Free energy of a spin-3/2 Heisenberg cluster on a wheel of 4 spokes

Quantum spins a, b, c, d, e of size 3/2 have H = ΣJ S·S′ = a·b + a·c + a·d + a·e + b·c + b·e + c·d + d·e. With ħ and Boltzmann's constant 1, bound F = −T ln Z at T = 4.

Bounds are rounded outwards (lower ones down, upper ones up), and the gaps between them come from the printed numbers.

There are 4⁵ = 1024 states. With X = S(S + 1) = 15/4, the means mₙ of Hⁿ over them are m₁ = 0, m₂ = ΣJ²XX′/3 = (8×(15/4)²)/3 = 75/2 and, with four triangles, abc, abe, acd and ade, m₃ = (2/3)ΣΠ(JX) − ΣJ³XX′/6 = (2/3)(4×3375/64) − (225/2)/6 = 975/8. Exact integer traces give the next ones as 143805/32, 149925/4, 113493585/128, 712195155/64.

Adding angular momenta, (a·b + a·e + b·e) ≥ −21/4, (a·c + a·d + c·d) ≥ −21/4, b·c ≥ −15/4 and d·e ≥ −15/4, so H ≥ −18. Parallel spins give the ceiling 18.

Z/1024 is the mean over the spectrum of φ(x) = exp(−(1/4)x), whose derivatives alternate in sign. A Gauss, Radau or Lobatto rule replaces the spectrum by a few weighted nodes with the same first K moments. It fixes none, one or both of those two ends as nodes, and the others are the roots of an orthogonal polynomial. By Hermite's remainder it overestimates Z if it has a node at −18, and otherwise underestimates it.
K = 2: Radau gives (25/241) φ(−18) + (216/241) φ(25/12) ≈ 9.3379 + 0.5324, so F ≥ −36.885.
   Radau gives (216/241) φ(−25/12) + (25/241) φ(18) ≈ 1.509 + 0.001, so F ≤ −29.374.
K = 3: Lobatto gives 0.047169 φ(−18) + 0.88475 φ(−325/764) + 0.068078 φ(18) ≈ 4.246 + 0.984 + 0.001, so F ≥ −34.345.
   Gauss, from the roots of 4x² − 13x − 150, gives 0.62824 φ((13 − √2569)/8) + 0.3718 φ((13 + √2569)/8) ≈ 2.0398 + 0.0508, so F ≤ −30.675.
K = 4: Radau, from the roots of 9200x² − 64352x − 273225, gives 0.018566 φ(−18) + 0.72995 φ(−2.978) + 0.25148 φ(9.973) ≈ 1.671 + 1.537 + 0.021, so F ≥ −32.415.
   Radau, from the roots of 6080x² + 14692x − 156225, gives 0.4305 φ(−6.419) + 0.5350 φ(4.003) + 0.03454 φ(18) ≈ 2.142 + 0.197 + 0.0004, so F ≤ −31.125.
K = 5: Lobatto, from the roots of x² − 0.69213x − 27.017, gives 0.008328 φ(−18) + 0.5476 φ(−4.863) + 0.4163 φ(5.555) + 0.02779 φ(18) ≈ 0.750 + 1.847 + 0.104 + 0.0003, so F ≥ −31.701.
   Gauss, from the roots of x³ − 6.80116x² − 97.7337x + 133.168, gives 0.282136 φ(−7.83727) + 0.6105 φ(1.271) + 0.1074 φ(13.37) ≈ 2.0016 + 0.4443 + 0.0038, so F ≤ −31.309.
K = 6: Radau, from the roots of x³ − 11.1573x² − 67.2635x + 262.539, gives 0.004262 φ(−18) + 0.40197 φ(−6.2656) + 0.5179 φ(2.882) + 0.07585 φ(14.54) ≈ 0.384 + 1.925 + 0.252 + 0.002, so F ≥ −31.491.
   Radau, from the roots of x³ + 2.031x² − 76.39x − 93.77, gives 0.16665 φ(−9.216) + 0.58916 φ(−1.212) + 0.22342 φ(8.397) + 0.020765 φ(18) ≈ 1.669 + 0.798 + 0.027 + 0.0002, so F ≤ −31.381.

Twenty traces took 0.4 s. Gaps are relative to −T ln 1024 − F, which is 3.68 at the last row's midpoint, and K = 11 is skipped.
K | F ≥ | F ≤ | gap
6 | −31.491 | −31.381 | 3.0%
7 | −31.421 | −31.397 | 0.65%
8 | −31.4086 | −31.4032 | 0.15%
9 | −31.40480 | −31.40398 | 0.022%
10 | −31.40441 | −31.40423 | 0.0049%
12 | −31.4042715 | −31.4042680 | 9.5×10⁻⁵%
For the lower bound at K = 6, the bond-by-bond floor −30 gives −31.765, and the floor −13.51 from a certified diagonalization gives −31.440.

The susceptibility has χT = tr M²e^(−H/T)/Z, with M = ΣSᶻ. The same rules bound that trace, on the spectrum weighted by M², and it is divided by the opposite bound on Z. The mean of M² over all states is ΣX/3 = 25/4, that of M²H is (2/9)ΣJXX′ = 25, and higher powers of H give 725/2, 126995/32, 7941125/128, 14558455/16. With K = 12:
T | F ≥ | F ≤ | χT ≥ | χT ≤
16 | −112.000 | −111.999 | 4.918 | 4.919
8 | −57.510 | −57.509 | 3.963 | 3.964
4 | −31.405 | −31.404 | 2.748 | 2.749
2 | −19.940 | −19.936 | 1.594 | 1.600
1 | −16.01 | −15.64 | 0.58 | 1.65